Closed-form bounds for m-divinylbenzene in the Hubbard model

The molecule is C₁₀H₁₀, with the SMILES C=Cc1cccc(C=C)c1. Its 10 carbons, numbered in that order, have one π orbital each, and the 10 bonds are 1–2–…–9, 3–10 and 7–10. The Hamiltonian is H = −t Σ hᵢⱼ + U Σ nᵢ↑nᵢ↓, where hᵢⱼ = Σσ (c†ᵢσ cⱼσ + h.c.) hops along a bond. Here t = 1 and U = 8, so energies are in units of t.

We bracket E₀, the lowest energy of this finite lattice model with 10 π electrons, from the bond graph and its spectrum. Working figures are rounded, while bounds come from interval arithmetic.

Bounds are rounded outwards (lower ones down, upper ones up), and working figures to the nearest. Gaps and percentages come from the printed bounds, and a percentage after “at least” is rounded down.

The graph is bipartite, with the five atoms 1, 3, 5, 7 and 9 on one sublattice and five on the other, so by Lieb's theorem the ground state has spin 0. Its adjacency matrix A has no zero eigenvalues, and the eigenvalues are ±x, where y = x² solves y⁵ − 10y⁴ + 33y³ − 44y² + 23y − 4 = 0. So x = 2.2216, 1.6180, 1.2399, 0.7261 and 0.6180. Dropping the repulsion gives E₀ ≥ −2Σx ≥ −12.848.

At half filling the repulsion equals 4Σ(nᵢ − 1)². Give each atom all of its repulsion and half of each hop. Its d neighbours act as one orbital with hopping √d/2, so that star's lowest energy is 2 − √(4 + d). With two of degree 1, six of degree 2 and two of degree 3, E₀ ≥ −2×0.2361 − 6×0.4495 − 2×0.6458 = −4.4608.

Langer and Mattis's bound splits H − 20 by spin, into two copies of Tσ + 2Σsᵢ(nᵢσ − ½), where Tσ is one spin's hopping and sᵢ = 2nᵢ,−σ − 1 = ±1 is conserved. With s the diagonal matrix of those signs, each is at least −½tr√(A² + 4 − 2(As + sA)). Changing sign on one sublattice reverses only the last term, so by concavity it can be dropped:
E₀ ≥ 20 − tr√(A² + 4) ≈ 20 − 2(2.9892 + 2.5725 + 2.3532 + 2.1277 + 2.0933) = −4.2718, and the certified bound is E₀ ≥ −4.272.

Counting closed walks avoids the eigenvalues. From tr A² = 20, Jensen's inequality gives E₀ ≥ 20 − 10√(2 + 4) ≥ −4.495. The graph has 10 bonds, 12 two-bond paths, 14 three-bond paths, two three-armed stars and one 6-cycle, so tr A⁴ = 2×10 + 4×12 = 68 and tr A⁶ = 2×10 + 12×12 + 6×14 + 12×2 + 12×1 = 284. The Gauss rule with these moments of y = x² has nodes at the roots of 35y² − 185y + 132, 0.850 and 4.435, with weights 6.793 and 3.207. It can only overestimate √(y + 4), whose fourth derivative is negative, so E₀ ≥ −4.275, which recovers 99% of the 0.223 that Jensen lost.

For upper bounds, let the two spins fill the negative levels of −A with opposite staggered potentials ±Δ. At Δ = 3.8, with ω = √(x² + Δ²), each eigenvalue ±x contributes −x²/ω to the hopping energy and Δ/ω to the total staggered moment.

x | eigenvalues | ω | x²/ω | Δ/ω
2.2216 | 2 | 4.4018 | 1.1212 | 0.8633
1.6180 | 2 | 4.1301 | 0.6339 | 0.9201
1.2399 | 2 | 3.9972 | 0.3846 | 0.9507
0.7261 | 2 | 3.8687 | 0.1363 | 0.9822
0.6180 | 2 | 3.8499 | 0.0992 | 0.9870

The hopping energy is −4.7504, and the moment per atom is m = 0.94066. Each atom's double occupancy is (1 − mᵢ²)/4, and uneven moments only lower the total, so this spin-density wave's repulsion is at most 20(1 − m²) ≈ 2.3032, and E₀ ≤ −2.447. A self-consistent unrestricted determinant reaches −2.454, with |n↑ − n↓| = 0.97 (1, 9), 0.94 (2, 4, 5, 6, 8, 10) and 0.91 (3, 7) on the atoms in brackets.

A product of singlets puts the six-electron ground state on the hexagon {3, 4, 5, 6, 7, 10} (at most −2.0481) and the two-electron one on 1–2 and 8–9 (4 − √20 = −0.4721 each). The other two bonds average to zero, so E₀ ≤ −2.992.

With the product of singlets, −4.272 ≤ E₀ ≤ −2.992, a gap of 43% of that state's binding energy from separate atoms. A Lanczos vector over 63,504 determinants reaches −3.331, so at least 26% of that gap is on the upper side. Redoing the closed-form constructions at other U, with Δ retuned (to 0, the free determinant, for U ≤ 2), gives:

U | E₀ ≥ | ≤ spin-density wave | ≤ product of singlets | gap to the best of these
0.5 | −11.673 | −11.597 | −10.806 | 0.66%
1 | −10.645 | −10.347 | −9.724 | 2.9%
2 | −8.969 | −7.847 | −7.881 | 14%
4 | −6.686 | −4.621 | −5.325 | 26%
16 | −2.382 | −1.243 | −1.552 | 53%